Glauber dynamics of the Ising model with mixed couplings on the breathing kagome lattice

Every site of the breathing kagome lattice (each site has 2 up-triangle bonds and 2 down-triangle bonds) has a spin + or −. A configuration's weight has a factor 5/2 per up-triangle bond with equal spins and 2/3 per down-triangle bond with equal spins. At rate 1 each site is redrawn given the rest. Bound the generator's least nonzero decay rate Δ, for all large periodic systems whose sides are multiples of 6 cells.

All bounds and ranges are rounded outwards (lower limits down, upper ones up). The percentage width comes from the printed bounds.

Dobrushin's bound. A one-site difference between two coupled copies heals at rate 1. It spreads to a neighbour no faster than its influence, the total variation by which it changes that neighbour's law. So Δ ≥ 1 − Σ influence. Throughout, outside neighbours are treated as independent, even if shared or adjacent, which only adds cases. A site's law, as one neighbour (the partner) changes, with one row for each value of its odds:
other neighbours | odds +:− without the partner | P(+) if the partner is +, − | influence
up-triangle bond:
up-triangle +, down-triangle ++ | 10:9 | 25/34, 4/13 | 189/442
up-triangle +, down-triangle +− | 5:2 | 25/29, 1/2 | 21/58
up-triangle +, down-triangle −− | 45:8 | 225/241, 9/13 | 756/3133
up-triangle −, down-triangle ++ | 8:45 | 4/13, 16/241 | 756/3133
up-triangle −, down-triangle +− | 2:5 | 1/2, 4/29 | 21/58
up-triangle −, down-triangle −− | 9:10 | 9/13, 9/34 | 189/442
down-triangle bond:
up-triangle ++, down-triangle + | 25:6 | 25/34, 25/29 | 125/986
up-triangle ++, down-triangle − | 75:8 | 25/29, 225/241 | 500/6989
up-triangle +−, down-triangle + | 2:3 | 4/13, 1/2 | 5/26
up-triangle +−, down-triangle − | 3:2 | 1/2, 9/13 | 5/26
up-triangle −−, down-triangle + | 8:75 | 16/241, 4/29 | 500/6989
up-triangle −−, down-triangle − | 6:25 | 4/29, 9/34 | 125/986
Here 1 − (2·189/442 + 2·5/26) is about −0.24, so it fails.

Pairs. Minus the generator is a sum H of projectors hₓ = 1 − (conditional average over site x), which commute unless adjacent, so H² ≥ H + Σ{h,h′} over bonds. Also {h,h′} ≥ −c(h + h′), with c the two sites' maximal correlation given the rest. The largest distinct values:
bond | their odds without each other | joint weights | c²
up-triangle | 10:9, 10:9 | [[100,36], [36,81]] | 6804²/(136·117·136·117) = 35721/195364
down-triangle | 2:3, 2:3 | [[4,9], [9,9]] | 45²/(13·18·13·18) = 25/676
So the largest c on each bond equals the largest influence, and this gains nothing on Dobrushin.

Clusters. A semidefinite program shares the products in H² among the bonds and the connected sets of k sites, so that each set's Σb{h,h′} + Σah is ≥ 0 for every boundary. Then Δ ≥ 1 − Σa, summed over the sets that contain a site.
k | shapes | boundary cases | Δ ≥ (each a constant) | Δ ≥ (each a depends on the neighbours) | unknowns in the latter | seconds
2 | 2 | 42 | fails (≈ −0.24) | fails (≈ −0.065) | 24 | 0.03
3 | 3 | 206 | 0.0835 | 0.154 | 87 | 0.3
4 | 4 | 786 | 0.0949 | 0.158 | 168 | 7
Without the positive products of non-neighbours, k = 4 gives 0.155.

Upper bound. Δ ≤ ⟨H²⟩/⟨H⟩ for any test function. Take Σεₓuₓ, with u = 1, −1 on +, − and ε having phases in multiples of π/3 whose differences have mean cosine 1 on up-triangle bonds and −1/2 on down-triangle bonds (averaging over the pattern's symmetric images gives every such bond that mean). With dₓ = hₓuₓ, the ratio is 1 + 2Σ_bonds Re(ε*ε′)⟨dd′⟩/Σ_sites |ε|²⟨d²⟩. Each average lies between its extremes over all boundary conditions of a surrounding patch:
patch | ⟨d²⟩ | ⟨dd′⟩ up-triangle | ⟨dd′⟩ down-triangle | Δ ≤
7 sites (0.01 s) | 0.454 to 0.627 | −0.215 to −0.144 | 0.0529 to 0.0767 | 0.457
10 sites (0.02 s) | 0.478 to 0.61 | −0.208 to −0.156 | 0.0541 to 0.0756 | 0.400
14 sites (0.04 s) | 0.524 to 0.586 | −0.206 to −0.171 | 0.0574 to 0.0728 | 0.319
20 sites (0.6 s) | 0.544 to 0.575 | −0.201 to −0.186 | 0.0632 to 0.0683 | 0.244
Per cell, the last is 1 + (−6·0.186 − 3·0.0632)/(3·0.575). So 0.158 ≤ Δ ≤ 0.244, a width of 35% of the upper bound.